From DQG towards DQG+T1+T2, one inequality at a time: peroxynitrous acid (HOONO) with its O1–O2–N–O3 dihedral at 60°, (6e, 6o)

The model geometry is planar Cs, with these bond lengths in Å: O1–O2 1.42; N–O2 1.36; N–O3 1.17; O1–H 0.97. Angles: N–O2–O1 112°, O3–N–O2 116°, H–O1–O2 98°. Dihedrals: O3–N–O2–O1 0°, N–O2–O1–H 180°. From there the two halves turn rigidly about N–O2, until the dihedral O1–O2–N–O3 is 60°. H is the Coulomb Hamiltonian of 6 electrons in the 6 natural orbitals of a singlet CASSCF/def2-SVP solution, with 13 inner orbitals kept full. This finite model is defined by its integrals in double precision, and its lower bounds say nothing about the continuum.

Orbitals (main atomic weights):
1: σ(N–O2); O2 2p 54%, N 2p 37%
2: σ(O1–O2); O2 2p 48%, O1 2p 46%
3: π(N–O3); O3 2p 57%, N 2p 39%
4: π*(N–O3); N 2p 52%, O3 2p 42%
5: σ*(O1–O2); O1 2p 43%, O2 2p 38%
6: σ*(N–O2); N 2p 40%, O2 2p 33%

The determinant Φ with occupations |222000⟩ lies at −279.1417 hartree. E is H's lowest singlet eigenvalue, in millihartree (mEh) from there, and −E will be called the correlation energy. Starting from the DQG lower bound, how much does each short violated inequality of type T1 or T2 buy?

Energy bounds are rounded outwards (lower ones down, upper ones up). The gaps and percentages that follow come from the printed numbers.

⟨H⟩ is linear in the one- and two-electron density matrices (the moments), so its minimum under conditions that every state obeys is a lower bound, here certified in interval arithmetic. The minimizing moments are called the optimum. With annihilators a, occupations n = a†a and their total N, ⟨B†B⟩ ≥ 0 for any linear combination B of monomials aa (D), a†a† (Q) or a†a (G). For aaa (T1) or a†aa (T2), the three-electron terms cancel in ⟨B†B + BB†⟩ ≥ 0. The moments are spin-invariant, and obey the sum rules ⟨X(N − 6)⟩ = ⟨XS_z⟩ = 0 for X = 1 or a†a.

Full CI (175 singlet functions) gives a state Ψ with the leading weights |222000⟩ 0.904, |220200⟩ 0.047, |202020⟩ 0.021, |022002⟩ 0.011, |112011⟩ 0.0031, |202110⟩ 0.0018 and occupations 1.967, 1.941, 1.895, 0.106, 0.059, 0.032. Ψ proves E ≤ −126.542 and is numerically exact, so a lower bound's gap to that is its own slack. DQG gives E ≥ −132.92, a gap of 5.0% of the correlation energy, and DQG+T1+T2 gives E ≥ −126.769 (0.18%, in 1.8 s). Each step below finds a few monomials that expose a violation in the last optimum, imposes the condition on all their combinations (a small block of its matrix), and minimizes again. Progress is given as a share of the way from DQG to DQG+T1+T2. Moments are uncertified, and those of the DQG optimum include the occupations 1.962, 1.938, 1.892, 0.109, 0.062, 0.037.

Step 1. The optimum violates T1 on orbitals 1 [σ(N–O2)], 3 [π(N–O3)], 4 [π*(N–O3)] and 6 [σ*(N–O2)]. Take B₁ = a₆↓a₆↑a₃↑ and B₂ = a₆↑a₄↓a₁↑ (braces are anticommutators).
rounded mean of | Ψ | DQG
{B₁†, B₁} = n₃↑n₆↑n₆↓ + (1−n₃↑)(1−n₆↑)(1−n₆↓) = 1 − n₃↑ − n₆↑ − n₆↓ + n₃↑n₆↑ + n₃↑n₆↓ + n₆↑n₆↓ | 0.0629 | 0.0614
{B₂†, B₂} = n₁↑n₄↓n₆↑ + (1−n₁↑)(1−n₄↓)(1−n₆↑) | 0.0017 | 0.0001
{B₁†, B₂} = −[n₆↑ + (1−n₆↑)]a†₃↑a†₆↓a₄↓a₁↑ = −a†₃↑a†₆↓a₄↓a₁↑ | 0.0039 | 0.0094
In the last column the cross term's size exceeds the Cauchy–Schwarz limit √(0.0614×0.0001) = 0.0025. For B = B₁ − 5B₂, ⟨B†B + BB†⟩ = 0.0614 + 25×0.0001 − 10×0.0094 = −0.0301, against 0.0664 in Ψ. Then E ≥ −132.90, up by 0.02, and 0.3% of the way.

Step 2. The optimum violates T1 on orbitals 1 [σ(N–O2)], 5 [σ*(O1–O2)] and 6 [σ*(N–O2)]. Take B₁ = a₆↑a₅↑a₁↓ and B₂ = a₆↑a₅↓a₁↑.
rounded mean of | Ψ | after step 1
{B₁†, B₁} = n₁↓n₅↑n₆↑ + (1−n₁↓)(1−n₅↑)(1−n₆↑) = 1 − n₁↓ − n₅↑ − n₆↑ + n₁↓n₅↑ + n₁↓n₆↑ + n₅↑n₆↑ | 0.0016 | 0.0003
{B₂†, B₂} = n₁↑n₅↓n₆↑ + (1−n₁↑)(1−n₅↓)(1−n₆↑) | 0.0016 | 0.0002
{B₁†, B₂} = [n₆↑ + (1−n₆↑)]a†₁↓a†₅↑a₅↓a₁↑ = a†₁↓a†₅↑a₅↓a₁↑ | 0.0004 | 0.0016
In the last column the cross term's size exceeds the Cauchy–Schwarz limit √(0.0003×0.0002) = 0.0002. For B = B₁ − B₂, ⟨B†B + BB†⟩ = 0.0003 + 0.0002 − 2×0.0016 = −0.0027, against 0.0024 in Ψ. Then E ≥ −132.87, up by 0.03, and 0.8% of the way.

Step 3. The optimum violates T1 on orbitals 2 [σ(O1–O2)], 3 [π(N–O3)], 4 [π*(N–O3)] and 6 [σ*(N–O2)]. Take B₁ = a₆↓a₄↑a₂↑ and B₂ = a₆↓a₄↑a₃↑.
rounded mean of | Ψ | after step 2
{B₁†, B₁} = n₂↑n₄↑n₆↓ + (1−n₂↑)(1−n₄↑)(1−n₆↓) = 1 − n₂↑ − n₄↑ − n₆↓ + n₂↑n₄↑ + n₂↑n₆↓ + n₄↑n₆↓ | 0.0251 | 0.0221
{B₂†, B₂} = n₃↑n₄↑n₆↓ + (1−n₃↑)(1−n₄↑)(1−n₆↓) | 0.0020 | 0.0010
{B₁†, B₂} = [n₄↑n₆↓ − (1−n₄↑)(1−n₆↓)]a†₂↑a₃↑ = −(1 − n₄↑ − n₆↓)a†₂↑a₃↑ | 0.0050 | 0.0070
In the last column the cross term's size exceeds the Cauchy–Schwarz limit √(0.0221×0.0010) = 0.0047. For B = B₁ − 3B₂, ⟨B†B + BB†⟩ = 0.0221 + 9×0.0010 − 6×0.0070 = −0.0109, against 0.0131 in Ψ. Then E ≥ −132.81, up by 0.06, and 1.8% of the way.

Step 4. The optimum violates T1 on orbitals 1 [σ(N–O2)], 2 [σ(O1–O2)], 3 [π(N–O3)], 4 [π*(N–O3)] and 6 [σ*(N–O2)]. Take B₁ = a₆↓a₆↑a₃↑, B₂ = a₆↑a₄↓a₂↑ and B₃ = a₆↑a₄↓a₁↑.
rounded mean of | Ψ | after step 3
{B₁†, B₁} = n₃↑n₆↑n₆↓ + (1−n₃↑)(1−n₆↑)(1−n₆↓) = 1 − n₃↑ − n₆↑ − n₆↓ + n₃↑n₆↑ + n₃↑n₆↓ + n₆↑n₆↓ | 0.0629 | 0.0609
{B₂†, B₂} = n₂↑n₄↓n₆↑ + (1−n₂↑)(1−n₄↓)(1−n₆↑) | 0.0260 | 0.0248
{B₃†, B₃} = n₁↑n₄↓n₆↑ + (1−n₁↑)(1−n₄↓)(1−n₆↑) | 0.0017 | 0.0014
{B₁†, B₂} = −[n₆↑ + (1−n₆↑)]a†₃↑a†₆↓a₄↓a₂↑ = −a†₃↑a†₆↓a₄↓a₂↑ | −0.0013 | −0.0039
{B₁†, B₃} = −[n₆↑ + (1−n₆↑)]a†₃↑a†₆↓a₄↓a₁↑ = −a†₃↑a†₆↓a₄↓a₁↑ | 0.0039 | 0.0091
{B₂†, B₃} = [n₄↓n₆↑ − (1−n₄↓)(1−n₆↑)]a†₂↑a₁↑ = −(1 − n₄↓ − n₆↑)a†₂↑a₁↑ | 0.0026 | 0.0063
For B = B₁ + B₂ − 4B₃, the last column gives ⟨B†B + BB†⟩ = 0.0609 + 0.0248 + 16×0.0014 − 2×0.0039 − 8×0.0091 − 8×0.0063 = −0.0229, against 0.0615 in Ψ. Then E ≥ −132.72, up by 0.09, and 3.3% of the way.

Step 5. The optimum violates T2 on orbitals 1 [σ(N–O2)], 2 [σ(O1–O2)] and 6 [σ*(N–O2)]. Take B₁ = a†₂↓a₆↑a₁↑ and B₂ = a†₁↓a₆↑a₁↑.
rounded mean of | Ψ | after step 4
{B₁†, B₁} = n₁↑(1−n₂↓)n₆↑ + (1−n₁↑)n₂↓(1−n₆↑) = n₂↓ − n₁↑n₂↓ + n₁↑n₆↑ − n₂↓n₆↑ | 0.0017 | 0.0020
{B₂†, B₂} = n₁↑(1−n₁↓)n₆↑ + (1−n₁↑)n₁↓(1−n₆↑) | 0.0011 | 0.0006
{B₁†, B₂} = −[n₁↑n₆↑ − (1−n₁↑)(1−n₆↑)]a†₁↓a₂↓ = (1 − n₁↑ − n₆↑)a†₁↓a₂↓ | −0.0009 | −0.0021
In the last column the cross term's size exceeds the Cauchy–Schwarz limit √(0.0020×0.0006) = 0.0011. For B = B₁ + B₂, ⟨B†B + BB†⟩ = 0.0020 + 0.0006 − 2×0.0021 = −0.0016, against 0.0010 in Ψ. Then E ≥ −132.66, up by 0.06, and 4.2% of the way.

Step 6. The optimum violates T1 on orbitals 1 [σ(N–O2)], 2 [σ(O1–O2)], 5 [σ*(O1–O2)] and 6 [σ*(N–O2)]. Take B₁ = a₆↑a₁↓a₁↑ and B₂ = a₅↓a₂↑a₁↑.
rounded mean of | Ψ | after step 5
{B₁†, B₁} = n₁↑n₁↓n₆↑ + (1−n₁↑)(1−n₁↓)(1−n₆↑) = 1 − n₁↑ − n₁↓ − n₆↑ + n₁↑n₁↓ + n₁↑n₆↑ + n₁↓n₆↑ | 0.0017 | 0.0018
{B₂†, B₂} = n₁↑n₂↑n₅↓ + (1−n₁↑)(1−n₂↑)(1−n₅↓) | 0.0025 | 0.0009
{B₁†, B₂} = [n₁↑ + (1−n₁↑)]a†₁↓a†₆↑a₅↓a₂↑ = a†₁↓a†₆↑a₅↓a₂↑ | 0.0005 | 0.0023
In the last column the cross term's size exceeds the Cauchy–Schwarz limit √(0.0018×0.0009) = 0.0013. For B = B₁ − B₂, ⟨B†B + BB†⟩ = 0.0018 + 0.0009 − 2×0.0023 = −0.0019, against 0.0032 in Ψ. Then E ≥ −132.60, up by 0.06, and 5.2% of the way.

Step 7. The optimum violates T1 on orbitals 1 [σ(N–O2)], 3 [π(N–O3)], 4 [π*(N–O3)] and 6 [σ*(N–O2)]. Take B₁ = a₄↑a₁↓a₁↑, B₂ = a₄↑a₃↓a₃↑ and B₃ = a₆↑a₃↓a₁↑.
rounded mean of | Ψ | after step 6
{B₁†, B₁} = n₁↑n₁↓n₄↑ + (1−n₁↑)(1−n₁↓)(1−n₄↑) = 1 − n₁↑ − n₁↓ − n₄↑ + n₁↑n₁↓ + n₁↑n₄↑ + n₁↓n₄↑ | 0.0641 | 0.0616
{B₂†, B₂} = n₃↑n₃↓n₄↑ + (1−n₃↑)(1−n₃↓)(1−n₄↑) | 0.0019 | 0.0014
{B₃†, B₃} = n₁↑n₃↓n₆↑ + (1−n₁↑)(1−n₃↓)(1−n₆↑) | 0.0012 | 0.0010
{B₁†, B₂} = [n₄↑ + (1−n₄↑)]a†₁↑a†₁↓a₃↓a₃↑ = a†₁↑a†₁↓a₃↓a₃↑ | 0.0017 | 0.0068
{B₁†, B₃} = [n₁↑ + (1−n₁↑)]a†₁↓a†₄↑a₆↑a₃↓ = a†₁↓a†₄↑a₆↑a₃↓ | −0.0039 | −0.0093
{B₂†, B₃} = [n₃↓ + (1−n₃↓)]a†₃↑a†₄↑a₆↑a₁↑ = a†₃↑a†₄↑a₆↑a₁↑ | 0.0000 | 0.0005
For B = B₁ − 2B₂ + 3B₃, the last column gives ⟨B†B + BB†⟩ = 0.0616 + 4×0.0014 + 9×0.0010 − 4×0.0068 − 6×0.0093 − 12×0.0005 = −0.0128, against 0.0523 in Ψ. Then E ≥ −132.51, up by 0.09, and 6.7% of the way.

Step 8. The optimum violates T1 on orbitals 1 [σ(N–O2)], 2 [σ(O1–O2)] and 6 [σ*(N–O2)]. Take B₁ = a₆↓a₂↑a₁↑ and B₂ = a₆↑a₂↓a₁↑.
rounded mean of | Ψ | after step 7
{B₁†, B₁} = n₁↑n₂↑n₆↓ + (1−n₁↑)(1−n₂↑)(1−n₆↓) = 1 − n₁↑ − n₂↑ − n₆↓ + n₁↑n₂↑ + n₁↑n₆↓ + n₂↑n₆↓ | 0.0015 | 0.0012
{B₂†, B₂} = n₁↑n₂↓n₆↑ + (1−n₁↑)(1−n₂↓)(1−n₆↑) | 0.0010 | 0.0005
{B₁†, B₂} = [n₁↑ + (1−n₁↑)]a†₂↑a†₆↓a₆↑a₂↓ = a†₂↑a†₆↓a₆↑a₂↓ | 0.0004 | 0.0016
In the last column the cross term's size exceeds the Cauchy–Schwarz limit √(0.0012×0.0005) = 0.0008. For B = B₁ − B₂, ⟨B†B + BB†⟩ = 0.0012 + 0.0005 − 2×0.0016 = −0.0015, against 0.0017 in Ψ. Then E ≥ −132.49, up by 0.02, and 7.0% of the way.

Some later steps, taken in the same way:
step | type | the block's lowest eigenvalue | E ≥ | of the way | gap over −E
10 | T1 | −0.0014 | −132.29 | 10% | 4.5%
15 | T1 | −0.0011 | −132.12 | 13% | 4.4%
20 | T2 | −0.00078 | −131.73 | 19% | 4.1%
30 | T1 | −0.00048 | −131.52 | 23% | 3.9%
40 | T1 | −0.00025 | −131.45 | 24% | 3.9%

At step 10, withdrawing the block of step 1, 2, 3, 4, 5, 6, 7 or 8 would cost under 0.01, under 0.01, 0.01, 0.14, 0.08, 0.04, 0.09 or under 0.01 mEh. After step 40, the whole matrices still have an eigenvalue of −0.0044 in T1 and −0.0071 in T2.